Bounds on the charge dispersion of a superconducting island with Josephson energy 12 cos 2φ + 15 cos 3φ

A superconducting island has H = 4(n − g)² + V in units of its charging energy e²/2C, with V = 12 cos 2φ + 15 cos 3φ. The phase φ has period 2π, and n = −i d/dφ counts Cooper pairs, with no cut-off. The offset charge is g. V has local minima of −22.3 at φ ≈ ±1.18; a local minimum of −3.00 at φ = π; local maxima of 10.9 at φ ≈ ±2.28; a local maximum of 27.0 at φ = 0. Bound the charge dispersion, Δ, which is the ground energy at g = ½ minus that at g = 0.

Bounds, including derived ones, are rounded outwards (lower ones down, upper ones up). The relative width of Δ's interval comes from the printed numbers.

Gauging g away makes ψ periodic at g = 0 and antiperiodic at g = ½. Let E₀ be the lowest periodic level, and E₊ and E₋ the lowest even and odd antiperiodic ones, so that Δ = min(E₊, E₋) − E₀. In z = cos φ, V = 60z³ + 24z² − 45z − 12. Each of these states has the sign of a known function G, so μₜ = ∫zᵗ Gψ dφ are moments of a positive measure (Handy and Bessis). Write (H − E)Gh = GR, with primes for d/dz. Then ∫GRψ = 0 for h = zᵗ is their recursion, and their Hankel minors are nonnegative.
For E₀, with G = 1 and μ₀ = 1:
  R = (4z² − 4)h″ + 4zh′ + (60z³ + 24z² − 45z − 12 − E)h
  60μₜ₊₃ + 24μₜ₊₂ − 45μₜ₊₁ + [4(t² − 3) − E]μₜ − 4t(t − 1)μₜ₋₂ = 0
  μ₃ = (12 + E + 45μ₁ − 24μ₂)/60
  μ₄ = (−24 − 2E − 50μ₁ + 5Eμ₁ + 273μ₂)/300
  μ₅ = (1892 + 91E + 3775μ₁ − 40Eμ₁ − 4384μ₂ + 100Eμ₂)/6000
  μ₂μ₄ − μ₃² = (−144 − 24E − E² − 1080μ₁ − 90Eμ₁ + 288μ₂ + 24Eμ₂ − 2025μ₁² + 1560μ₁μ₂ + 60Eμ₁μ₂ + 2700μ₂²)/3600 ≥ 0
For E₊, with G = cos(φ/2) and μ₀ = 1:
  R = (4z² − 4)h″ + (8z − 4)h′ + (60z³ + 24z² − 45z − 11 − E)h
  60μₜ₊₃ + 24μₜ₊₂ − 45μₜ₊₁ + [(4t² + 4t − 11) − E]μₜ − 4tμₜ₋₁ − 4t(t − 1)μₜ₋₂ = 0
  μ₃ = (11 + E + 45μ₁ − 24μ₂)/60
  μ₄ = (−2 − 2E − 75μ₁ + 5Eμ₁ + 273μ₂)/300
  μ₅ = (1641 + 91E + 4775μ₁ − 40Eμ₁ − 5284μ₂ + 100Eμ₂)/6000
  μ₂μ₄ − μ₃² = (−121 − 22E − E² − 990μ₁ − 90Eμ₁ + 504μ₂ + 24Eμ₂ − 2025μ₁² + 1260μ₁μ₂ + 60Eμ₁μ₂ + 2700μ₂²)/3600 ≥ 0
For E₋, with G = sin(φ/2) and μ₀ = 1:
  R = (4z² − 4)h″ + (8z + 4)h′ + (60z³ + 24z² − 45z − 11 − E)h
  60μₜ₊₃ + 24μₜ₊₂ − 45μₜ₊₁ + [(4t² + 4t − 11) − E]μₜ + 4tμₜ₋₁ − 4t(t − 1)μₜ₋₂ = 0
  μ₃ = (11 + E + 45μ₁ − 24μ₂)/60
  μ₄ = (−42 − 2E − 75μ₁ + 5Eμ₁ + 273μ₂)/300
  μ₅ = (1961 + 91E + 3175μ₁ − 40Eμ₁ − 5284μ₂ + 100Eμ₂)/6000
  μ₂μ₄ − μ₃² = (−121 − 22E − E² − 990μ₁ − 90Eμ₁ + 24μ₂ + 24Eμ₂ − 2025μ₁² + 1260μ₁μ₂ + 60Eμ₁μ₂ + 2700μ₂²)/3600 ≥ 0

An h with R > 0 contradicts this, and so excludes E. For G = 1 and E = −7.9,
  h = −z⁷ + 40z⁶ + 70z⁵ − 55z⁴ − 180z³ − 57z² + 117z + 95
  h′ = −7z⁶ + 240z⁵ + 350z⁴ − 220z³ − 540z² − 114z + 117
  h″ = −42z⁵ + 1200z⁴ + 1400z³ − 660z² − 1080z − 114
  R = −60z¹⁰ + 2376z⁹ + 5205z⁸ − 3611.9z⁷ − 9674z⁶ + 1616z⁵ + 5657.5z⁴ − 269z³ − 1023.3z² + 33.3z + 66.5
R is positive for −1 < z < 1, with minimum 2.6 at z ≈ −0.366. As h > 0 too, the local energy E + R/h exceeds E, and E₀ > −7.9 (Barta).
For G = 1 and E = −6.6,
  h = z⁷ − 40z⁶ − 70z⁵ + 55z⁴ + 180z³ + 62z² − 116z − 93.4
  h′ = 7z⁶ − 240z⁵ − 350z⁴ + 220z³ + 540z² + 124z − 116
  h″ = 42z⁵ − 1200z⁴ − 1400z³ + 660z² + 1080z + 124
  R = 60z¹⁰ − 2376z⁹ − 5205z⁸ + 3610.6z⁷ + 9726z⁶ − 1225z⁵ − 5549z⁴ − 70z³ + 995.6z² + 45.4z + 8.36
R is positive for −1 < z < 1, with minimum 2.8 at z ≈ 0.645. Here h < 0, so the local energy E + R/h is below E, and E₀ < −6.6.
For G = cos(φ/2) and E = −8.2,
  h = z⁵ + 0.4z⁴ − 2.4z³ − 1.3z² + z + 1.61
  h′ = 5z⁴ + 1.6z³ − 7.2z² − 2.6z + 1
  h″ = 20z³ + 4.8z² − 14.4z − 2.6
  R = 60z⁸ + 48z⁷ − 179.4z⁶ − 36.4z⁵ + 147.68z⁴ − 15.78z³ − 24.32z² + 0.75z + 1.892
R is positive for −1 < z < 1, with minimum 0.040 at z ≈ 0.442. Also h > 0, so E₊ > −8.2.
For G = cos(φ/2) and E = −6.3,
  h = −z⁵ + 1.8z³ + 1.2z² − z − 1.207
  h′ = −5z⁴ + 5.4z² + 2.4z − 1
  h″ = −20z³ + 10.8z + 2.4
  R = −60z⁸ − 24z⁷ + 153z⁶ − 0.1z⁵ − 92.2z⁴ + 7.52z³ + 17.592z² − 1.785z + 0.0729
R is positive for −1 < z < 1, with minimum 0.028 at z ≈ 0.0504. Here h changes sign at z ≈ −0.926. Kept only where h < 0, so that hR < 0, the test function is a trial state of energy below E, so E₊ < −6.3.
Together these prove only E₊ − E₀ < 1.6. The table has the best bounds found as more moments are used, each with an exactly checked h. Diagonalization guides the search for E.

moments up to | E₀ | E₊ | E₋ | Δ | seconds
z⁴ | [−21.5, 12.5] | [−20.4, 16.6] | [−17.2, 12.5] | ≤ 34 | 0.1
z⁶ | [−12.1, 0.7] | [−12.1, 1.4] | [−10.9, 2.7] | ≤ 13.5 | 0.1
z⁸ | [−8.9, −5.1] | [−7.9, −6.5] | [−8.9, −4.9] | ≤ 2.4 | 0.1
z¹⁰ | [−7.68, −6.80] | [−7.35, −6.93] | [−6.90, −6.62] | ≤ 0.75 | 0.1
z¹² | [−7.284, −7.232] | [−7.194, −7.151] | [−6.802, −6.779] | [0.038, 0.133] | 0.2
z¹⁶ | [−7.25804, −7.25761] | [−7.17144, −7.17130] | [−6.79039, −6.79023] | [0.08617, 0.08674] | 0.3
z²⁰ | [−7.25782500, −7.25782483] | [−7.17137315, −7.17137299] | [−6.79031664, −6.79031629] | [0.08645168, 0.08645201] | 0.5

The last interval for Δ has a width of 3.8×10⁻⁶ times its midpoint. At g = ½ the ground state is even about φ = 0 in this gauge, and the first excitation energy lies in [0.38105635, 0.38105686].

The same method gives Δ as the capacitance is scaled, with V and the unit of energy kept.

factor | Δ
0.5 | [0.806268, 0.806328]
1 | [0.08645168, 0.08645201]
2 | [0.002549459, 0.002549505]
3 | [0.000159887, 0.000159968]